From D towards DQG, one inequality at a time: SI at 3.4 Å, (11e, 7o)

The bond is stretched from 2.34 to 3.4 Å. H is the Coulomb Hamiltonian of 11 electrons in the 7 natural orbitals of a ²B₁ CASSCF/def2-SVP (core potential on I) solution, with 15 inner orbitals (7 a₁, 1 a₂, 3 b₁, 4 b₂) kept full. This finite model is defined by its integrals in double precision, and its lower bounds say nothing about the continuum.

Orbitals (C2v labels; main atomic weights):
1 (a₁): mainly s (σ); I 5s 73%, S 3s 24%
2 (a₁): mainly s (σ); S 3s 76%, I 5s 23%
3 (b₂): π*; S 3p 56%, I 5p 44%
4 (b₁): I 5pπ
5 (a₁): σ; I 5p 51%, S 3p 49%
6 (b₁): S 3pπ
7 (a₁): σ*; S 3p 51%, I 5p 48%

The determinant Φ with occupations |2222210⟩ and unpaired spins up lies at −693.9357 hartree. E is H's lowest doublet eigenvalue, in millihartree (mEh) from there, and −E will be called the correlation energy. Starting from the D lower bound, how much does each short violated inequality of type Q or G buy?

Energy bounds are rounded outwards (lower ones down, upper ones up). The gaps and percentages that follow come from the printed numbers.

⟨H⟩ is linear in the one- and two-electron density matrices (the moments), so its minimum under conditions that every state obeys is a lower bound, here certified in interval arithmetic. The minimizing moments are called the optimum. With annihilators a, occupations n = a†a and their total N, ⟨B†B⟩ ≥ 0 for any linear combination B of monomials aa (D), a†a† (Q) or a†a (G). With S_z = S = 1/2, the sum rules are ⟨X(N↑ − 6)⟩ = ⟨X(N↓ − 5)⟩ = ⟨XS₊⟩ = 0 for X = 1 or a†a.

Full CI (36 ²B₁ functions) gives a state Ψ with the leading weights |2222210⟩ 0.684, |2222012⟩ 0.196, |2222111⟩ 0.117, |2221121⟩ 0.0011, |2202212⟩ 0.00081, |2022212⟩ 0.00043 and occupations 2.000, 1.999, 1.998, 1.998, 1.490, 1.002, 0.513. Ψ proves E ≤ −81.9152 and is numerically exact, so a lower bound's gap to that is its own slack. D gives E ≥ −10231.6, a gap of 12390% of the correlation energy, and DQG gives E ≥ −82.0419 (0.15%, in 0.3 s). Each step below finds a few monomials that expose a violation in the last optimum, imposes the condition on all their combinations (a small block of its matrix), and minimizes again. Progress is given as a share of the way from D to DQG. Moments are uncertified, and those of the D optimum include the occupations 5.284, 5.409, 0.000, 0.006, 0.199, 0.006, 0.096.

Step 1. The optimum violates G on orbitals 1, 2 [mainly s (σ)]. For B = a†₂↑a₁↑, B†B = n₁↑(1−n₂↑) = n₁↑ − n₁↑n₂↑ has the rounded mean 0.000 in Ψ, but −11.314 in that optimum. Then E ≥ −8969.8, up by 1261.8, and 12% of the way.

Step 2. The optimum violates G on orbitals 1, 2 [mainly s (σ)]. For B = a†₂↓a₁↓, B†B = n₁↓(1−n₂↓) = n₁↓ − n₁↓n₂↓ has the mean 0.001 in Ψ, but −7.074 in that optimum. Then E ≥ −8012.2, up by 957.6, and 22% of the way.

Step 3. The optimum violates G on orbitals 1 [mainly s (σ)] and 7 [σ*]. For B = a†₁↑a₇↑, B†B = (1−n₁↑)n₇↑ = n₇↑ − n₁↑n₇↑ has the rounded mean 0.000 in Ψ, but −3.177 in that optimum. Then E ≥ −7961.0, up by 51.2, and 22% of the way.

Step 4. The optimum violates G on orbitals 1 [mainly s (σ)] and 6 [S 3pπ]. For B = a†₁↑a₆↑, B†B = (1−n₁↑)n₆↑ = n₆↑ − n₁↑n₆↑ has the rounded mean 0.000 in Ψ, but −6.030 in that optimum. Then E ≥ −7872.9, up by 88.1, and 23% of the way.

Step 5. The optimum violates G on orbitals 1 [mainly s (σ)] and 5 [σ]. For B = a†₁↑a₅↑, B†B = (1−n₁↑)n₅↑ = n₅↑ − n₁↑n₅↑ has the rounded mean 0.000 in Ψ, but −5.153 in that optimum. Then E ≥ −7629.2, up by 243.7, and 26% of the way.

Step 6. The optimum violates G on orbitals 1, 2 [mainly s (σ)]. For B = a†₂↑a₁↓, B†B = n₁↓(1−n₂↑) = n₁↓ − n₁↓n₂↑ has the rounded mean 0.000 in Ψ, but −5.226 in that optimum. Then E ≥ −7402.6, up by 226.6, and 28% of the way.

Step 7. The optimum violates G on orbitals 2 [mainly s (σ)] and 4 [I 5pπ]. For B = a†₂↓a₄↑, B†B = (1−n₂↓)n₄↑ = n₄↑ − n₂↓n₄↑ has the mean 0.001 in Ψ, but −2.082 in that optimum. Then E ≥ −7396.3, up by 6.3, and 28% of the way.

Step 8. The optimum violates G on orbitals 4 [I 5pπ] and 6 [S 3pπ]. For B = a†₄↑a₆↓, B†B = (1−n₄↑)n₆↓ = n₆↓ − n₄↑n₆↓ has the rounded mean 0.000 in Ψ, but −2.316 in that optimum. Then E ≥ −7385.5, up by 10.8, and 28% of the way.

Step 9. The optimum violates G on orbitals 1, 2 [mainly s (σ)], 5 [σ] and 7 [σ*]. Take B₁ = a†₇↑a₂↓ and B₂ = a†₅↑a₁↓.
rounded mean of | Ψ | after step 8
B₁†B₁ = n₂↓(1−n₇↑) = n₂↓ − n₂↓n₇↑ | 0.704 | −0.402
B₂†B₂ = n₁↓(1−n₅↑) = n₁↓ − n₁↓n₅↑ | 0.217 | −0.469
B₁†B₂ = a†₂↓a₇↑a†₅↑a₁↓ = −a†₂↓a†₅↑a₇↑a₁↓ | 0.000 | 2.093
The last column's −0.469 for B₂ is already impossible, and the cross term makes it worse. For B = B₁ − B₂, ⟨B†B⟩ = −0.402 − 0.469 − 2×2.093 = −5.057, against 0.921 in Ψ. Then E ≥ −7355.5, up by 30.0, and 28% of the way.

Step 10. The optimum violates G on orbitals 1 [mainly s (σ)] and 6 [S 3pπ]. For B = a†₁↓a₆↑, B†B = (1−n₁↓)n₆↑ = n₆↑ − n₁↓n₆↑ has the rounded mean 0.000 in Ψ, but −2.505 in that optimum. Then E ≥ −7216.9, up by 138.6, and 30% of the way.

Some later steps, taken in the same way:
step | type | the block's lowest eigenvalue | E ≥ | of the way | gap over −E
15 | G | −2.6 | −6430.3 | 37% | 7750%
20 | G | −2.1 | −6129.2 | 40% | 7382%
30 | G | −1.4 | −5554.9 | 46% | 6681%
40 | G | −1.3 | −4958.7 | 52% | 5953%

At step 10, withdrawing the block of step 1, 2, 3, 4, 5, 6, 7, 8, 9 or 10 would cost 1475.7, 408.6, 401.8, 564.0, 393.5, 405.8, 146.4, 31.4, 158.0 or 138.6 mEh. After step 40, the whole matrices still have an eigenvalue of −2.1 in Q and −8.0 in G.